Borromean windows of AABC and its parts, in soft-core wells

Particles move in the three-dimensional continuum at zero total momentum, with H = Σkᵢpᵢ² + gΣxᵢⱼ v(rᵢⱼ), p = −i∇ and v(r) = 4 exp(−(r/0.3)²) − exp(−r²). Here k = ħ²/2m is 1 for A, 1 for B and 1 for C, and x is 0 for AA, 1 for AB, 0.7 for AC and 0 for BC. Like particles are bosons. For AAB, AAC, ABC and AABC, numbered as written, bound the critical g above which H has negative spectrum. Which can be bound while none of their parts is?

Bounds are rounded outwards (lower ones down, upper ones up), which can only narrow a proved window. The table's ratios come from the printed bounds, and are also rounded outwards.

Counting nodes at zero energy shows that p² + gv first binds at g₀ ∈ [3.2572, 3.2573]. So a pair binds at g₀(kᵢ + kⱼ)/x, which is in [6.514, 6.515] for AB and [9.306, 9.307] for AC.
If the kinetic energy T is at least Σaᵢⱼpᵢⱼ², with each pᵢⱼ conjugate to rᵢⱼ, then H ≥ 0 for g ≤ g₀ min(a/x). The naive shares (kᵢ + kⱼ)/(number of bodies − 1) drop each pair's overall motion, and Hall and Post's (kᵢ + kⱼ)(mᵢ + mⱼ)/Σm do not. Better still, take a simplex with squared edges Dᵢⱼ, put (Dⱼₗ − Dᵢₗ)/2Dᵢⱼ of each spectator's pₗ into pᵢⱼ, match T whenever pᵢ = −pⱼ and the rest vanish, and tune D until a is nearly proportional to x. Shares and their equations are exact rationals, used unrounded, and decimals of a/x are rounded down. In the other direction, a trial state has negative energy above g = ⟨T⟩/⟨−Σxv⟩.

AAB. For AB, the naive a/x = 1 gives 3.257, and Hall and Post's 4/3 gives 4.342. Edges D₁₂ = 38 and D₁₃ = 26 give p₁₂ = (p₁ − p₂)/2 and p₁₃ = (p₁ − p₃)/2 − (3/13)p₂. Matching needs
a₁₂ + (361/338) a₁₃ = 2
(1/4) a₁₂ + (725/676) a₁₃ = 2
so T = (4/363) p₁₂² + (676/363) (p₁₃² + p₂₃²). Now a/x ≥ 1.862, and nothing binds up to 6.064.

AAC. For AC, the naive a/x = 10/7 gives 4.653, and Hall and Post's 40/21 gives 6.204. Edges D₁₂ = 38 and D₁₃ = 26 give p₁₂ = (p₁ − p₂)/2 and p₁₃ = (p₁ − p₃)/2 − (3/13)p₂. Matching needs
a₁₂ + (361/338) a₁₃ = 2
(1/4) a₁₂ + (725/676) a₁₃ = 2
so T = (4/363) p₁₂² + (676/363) (p₁₃² + p₂₃²). Now a/x ≥ 2.660, and nothing binds up to 8.664.

ABC. For AB and AC, the naive a/x = (1, 10/7) gives 3.257, and Hall and Post's (4/3, 40/21) gives 4.342. Better, C's motion relative to AB has the kinetic coefficient 3/2, which its own pairs can share, and that holds them unbound up to g₀ × (3/2)/0.7 ≥ 6.979. So AB's bound, 6.514, applies to ABC too.

AABC. For AB and AC, the naive a/x = (2/3, 20/21) gives 2.171, and Hall and Post's (1, 10/7) gives 3.257. Edges D₁₂ = 74, D₁₃ = 55, D₁₄ = 83 and D₃₄ = 85 give p₁₂ = (p₁ − p₂)/2, p₁₃ = (p₁ − p₃)/2 − (19/110)p₂ + (1/55)p₄, p₁₄ = (p₁ − p₄)/2 + (9/166)p₂ + (15/83)p₃ and p₃₄ = (p₃ − p₄)/2 + (14/85)(p₁ + p₂). Matching needs
a₁₂ + 0.9051 a₁₃ + 0.3974 a₁₄ ≈ 2
(1/4) a₁₂ + 1.1071 a₁₃ + 0.1179 a₁₄ + 0.1124 a₃₄ ≈ 2
(1/4) a₁₂ + 0.2686 a₁₃ + 1.3072 a₁₄ + 0.4418 a₃₄ ≈ 2
0.5370 a₁₃ + 0.9268 a₁₄ + a₃₄ ≈ 2
so T ≈ 0.01198 p₁₂² + 1.678 (p₁₃² + p₂₃²) + 1.182 (p₁₄² + p₂₄²) + 0.003960 p₃₄². Now a/x ≥ (1.677, 1.688), and nothing binds up to 5.462.

Sums of correlated Gaussians (their number and time in brackets) give upper bounds. A cluster also has negative spectrum once any part of it does, which gives the better upper bound 6.515 for ABC (from AB) and 6.469 for AABC (from AAB). The last column is the critical g relative to the g at which one of the cluster's pairs first binds, so it is at most 1.
cluster | critical g ≥ | ≤, small basis | ≤, large basis | ratio
AAB | 6.064 | 6.562 (8, 0.08 s) | 6.469 (32, 0.7 s) | [0.930, 0.994]
AAC | 8.664 | 9.374 (8, 0.1 s) | 9.241 (32, 0.7 s) | [0.930, 0.994]
ABC | 6.514 | 6.593 (8, 0.05 s) | 6.536 (32, 0.5 s) | [0.999, 1.000]
AABC | 5.462 | 6.619 (10, 0.1 s) | 6.491 (48, 2.5 s) | [0.838, 0.994]
AAB is bound with no bound part for 6.469 < g ≤ 6.514. AAC is bound with no bound part for 9.241 < g ≤ 9.306. ABC has exactly the critical g of AB, and so no window. AABC has negative spectrum before any pair does, but AAB is only excluded up to 6.064, so which of them binds first is undecided.